Sharing the kinetic energy among the terms of a Coulomb-plus-square-root potential for strangeonium

In the continuum in three dimensions, H = −2∇² + V(r), in GeV and GeV⁻¹, for two quarks of mass 0.5, with V(r) = −0.2/r + 0.7√r. Bound the lowest level E for ℓ = 0, ℓ = 1 and ℓ = 3 by splitting H into two one-term problems. Errors, in brackets, are relative to the kinetic energy.

Bounds are rounded outwards (lower ones down, upper ones up), and the scaled levels ε are rounded down. Errors come from the printed numbers.

Give each term a share x of T = −2∇². The lowest level of a sum is at least the sum of the lowest levels, which by scaling are 0.02ε/x for −0.2/r and 2·0.35^(4/5) x^(1/5) ε for 0.7√r. Each ε is the level for coefficients of unit size. It depends on λ, where the centrifugal term is (λ² − ¼)/r². For −1/r, ε = −1/(1 + 2λ)². Validated node counts bound ε from below in the other cases. The best shares make ⟨T⟩ equal in the pieces' own ground states. Next, λ²/r² can have its own shares y, so that a piece's kinetic part is proportional to x(−d²/dr² − 1/(4r²)) + yλ²/r², and its own λ is λ√(y/x). The best y make the pieces agree on ⟨1/r²⟩ too. Moments are uncertified, as is a piece's slack, which is its energy in the true state minus its lowest level. Errors are measured from the middle of the true level's interval.

For ℓ = 0, λ = 0.5, and the true level has 1.504622 < E < 1.504623, ⟨T⟩ ≈ 0.349 and ⟨1/r²⟩ ≈ 0.274. With ε = −0.25 and 1.83339, equal shares give −0.0100 + 1.3783, or E ≥ 1.368 (39%), and ⟨T⟩ ≈ 0.0200 and 0.551. Shares 0.119 and 0.881 give −0.04202 + 1.54360, or E ≥ 1.5015 (0.89%), with ⟨T⟩ ≈ 0.353 and 0.350, and ⟨1/r²⟩ ≈ 0.353 and 0.267. With both kinds of share:
term | x | y | own λ | ε | level | ⟨1/r²⟩ | share of slack
−0.2/r | 0.076 | 0.18 | 0.76948 | −0.155127 | −0.040823 | 0.275 | 91%
0.7√r | 0.924 | 0.82 | 0.47102 | 1.81712 | 1.544552 | 0.276 | 9%
This sums to E ≥ 1.50372 (0.26%), so y removes 71% of the error. The radial function exp(−½(r/b)²) has ⟨H⟩ ≈ 3/b² − 0.225676/b + 0.725936√b. At b = 2.93 that is 0.3495 − 0.0770 + 1.2426, so E ≤ 1.516 (3.3%). The radial function exp(−½(r/b)^1.5) has ⟨H⟩ ≈ 1.69265/b² − 0.178596/b + 0.8334475√b. At b = 2.2 that is 0.349721 − 0.081180 + 1.236202, so E ≤ 1.50475 (0.037%).

For ℓ = 1, λ = 1.5, and the true level has 1.9425117 < E < 1.9425118, ⟨T⟩ ≈ 0.415 and ⟨1/r²⟩ ≈ 0.0605. With ε = −0.0625 and 2.30049, equal shares give −0.0025 + 1.7294, or E ≥ 1.726 (52%), and ⟨T⟩ ≈ 0.00500 and 0.692. Shares 0.0548 and 0.9452 give −0.022810 + 1.964308, or E ≥ 1.9414 (0.27%), with ⟨T⟩ ≈ 0.416 and 0.416, and ⟨1/r²⟩ ≈ 0.0694 and 0.0601. With both kinds of share:
term | x | y | own λ | ε | level | ⟨1/r²⟩
−0.2/r | 0.027 | 0.0678 | 2.3770 | −0.0302043 | −0.0223736 | 0.0606
0.7√r | 0.973 | 0.9322 | 1.4682 | 2.28775 | 1.9647874 | 0.0605
This sums to E ≥ 1.942413 (0.024%), so y removes 91% of the error. The radial function r exp(−½(r/b)^1.6) has ⟨H⟩ ≈ 2.922142/b² − 0.1180925/b + 0.9650932√b. At b = 2.65 that is 0.4161114 − 0.0445632 + 1.5710579, so E ≤ 1.942607 (0.023%).

For ℓ = 3, λ = 3.5, and the true level has 2.5262284 < E < 2.5262285, ⟨T⟩ ≈ 0.520 and ⟨1/r²⟩ ≈ 0.0173. With ε = −0.015625 and 2.95445, equal shares give −0.0006 + 2.2210, or E ≥ 2.220 (59%), and ⟨T⟩ ≈ 0.00125 and 0.888. Shares 0.0245 and 0.9755 give −0.012755 + 2.538672, or E ≥ 2.52591 (0.061%), with ⟨T⟩ ≈ 0.521 and 0.520, and ⟨1/r²⟩ ≈ 0.0186 and 0.0173. With both kinds of share:
term | x | y | own λ | ε | level | ⟨1/r²⟩
−0.2/r | 0.011 | 0.0272 | 5.5037 | −0.00693585 | −0.0126106 | 0.0173
0.7√r | 0.989 | 0.9728 | 3.4712 | 2.94652 | 2.5388269 | 0.0173
This sums to E ≥ 2.526216 (0.0024%), so y removes 96% of the error. The radial function r³ exp(−½(r/b)^1.6) has ⟨H⟩ ≈ 4.5991484/b² − 0.07486047/b + 1.17797245√b. At b = 2.97 that is 0.5213922 − 0.0252055 + 2.0300810, so E ≤ 2.526268 (0.0076%).